Bose–Hubbard model on the Lieb lattice at filling 1

Each site of the infinite Lieb lattice (A sites at the corners of squares and B sites on their edges) holds any number of bosons, n = b†b. An A site (1/3 of all) has 4 neighbours, and a B site has 2 neighbours.
H = −Σ_⟨ij⟩ K_ij + Σ u_i, with K_ij = b_i†b_j + h.c. and u = (3/2)n(n − 1).
Bound e, the lowest energy per site at mean density ⟨n⟩ = 1.

Bounds and percentage ranges are rounded outwards (lower ends down, upper ends up). Gaps and other percentages come from the printed numbers.

Anderson's bound writes H as a sum of overlapping cluster Hamiltonians h, each at least its lowest level. A chemical potential handles the density: replacing u by v = u + 0.2n shifts e by 0.2. Each h conserves N = Σ n, so small N can be diagonalized (levels at or near the minimum are rounded down, to certified floors). For the tail of large N, h is bounded by a sum of one-site floors, since ±K_ij ≤ n_i + n_j.
A bond, from A to B, has h = −K₁₂ + ¼v₁ + ½v₂. On |0, 2⟩, |1, 1⟩, |2, 0⟩ it is [1.7, −√2, 0; −√2, 0.15, −√2; 0, −√2, 0.85]. For N = 0…4 the lowest levels are 0, −0.925, −1.3901, −1.367, −0.855. For whole n the floor is 0.375n² − 1.325n ≥ 0.6n − 2.4 on A and 0.75n² − 1.65n ≥ 0.6n − 1.5 on B, so h ≥ 0.6N − 3.9, which is at least −0.9 from N = 5 on. So e ≥ −0.2 + 4/3 × (−1.3901) ≥ −2.054.

For the star of bonds around an A site, let h be u + 0.68n at the centre, plus the mean of 2u + 1.36n − 4K over its 4 neighbours. For N = 0…9 the lowest levels are 0, −1.497, −2.479, −3.106, −3.4178, −3.415, −3.086, −2.423, −1.43, −0.11. For whole n the floor is 1.5n² − 4.82n ≥ 0.9n − 5.44 on the centre and 0.75n² − 1.41n ≥ 0.9n − 1.62 on each of 4 tips, so h ≥ 0.9N − 11.92, which is at least −2.92 from N = 10 on. The stars add up to H with u replaced by u + 0.68n, so e ≥ −0.68 + 1/3 × (−3.4178) ≥ −1.820.

Trial states bound e from above. The best Gutzwiller product of one-site states that was found has probabilities P(0), P(1), … ≈ 0.188, 0.476, 0.275, 0.056, 0.005, <0.001, … with |⟨b⟩| = 1.06 on A, and 0.297, 0.530, 0.158, 0.014, 0.001, <0.001, … with |⟨b⟩| = 0.89 on B. From its unrounded amplitudes, on-site energy 0.887 and hopping −2.534 give e ≤ −1.647. Products of clusters of 2 and 1 sites, holding 1/4 of the bonds, give −1.660. Those of 4 sites, holding 9/16 of the bonds, give −1.679.

In the table, a cluster's bonds first have equal weights within a class, each with its share of its ends. Then each u, n and bond gets its own weight. The chemical potential is optimized for every entry. Sectors up to the listed N (lower for a row's smaller clusters) are certified one by one, on symmetric states, which hold the lowest level by Perron–Frobenius. A double star is a bond and every bond that touches it. An asterisk means that the tail's floor is reached, so a higher N could do better. Gaps from the reweighted bounds to −1.679 are relative to T = 2.54, the size of the hopping energy in the cluster product.
clusters | sites | N ≤ | states in the largest sector | e ≥ (equal) | e ≥ (reweighted) | gap | seconds
bonds | 2 | 24 | 25 | −2.051 | −2.051 | 15% | 0.1
stars | 5, 3 | 13 | 194 | −1.848 | −1.820 | 5.6% | 0.4
double stars | 6 | 23 | 21436 | −1.810 | −1.796* | 4.6% | 13

For the double stars, leaving the weights of n, of u or of the bonds unoptimized gives −1.797, −1.806 or −1.805. With all weights free, also making equivalent sites agree on every P(n) up to n = 4 gives −1.795. Thus −1.795 ≤ e ≤ −1.679, and the Gutzwiller bound is too high by 1.2% to 5.9% of T.

With the hopping scaled by s, using reweighted stars:
s | e ≥ | Gutzwiller e ≤ | its largest |⟨b⟩|
1/4 | −0.155 | −0.039 | 0.70
1/2 | −0.602 | −0.462 | 0.95
3/4 | −1.186 | −1.029 | 1.02
5/4 | −2.477 | −2.291 | 1.09
3/2 | −3.148 | −2.951 | 1.11
2 | −4.514 | −4.297 | 1.13
As e is concave in s, the true hopping energy at s = 1 is at least (−4.514 + 1.679)/1 = −2.835 and at most (−1.679 + 0.602)/0.5 = −2.154.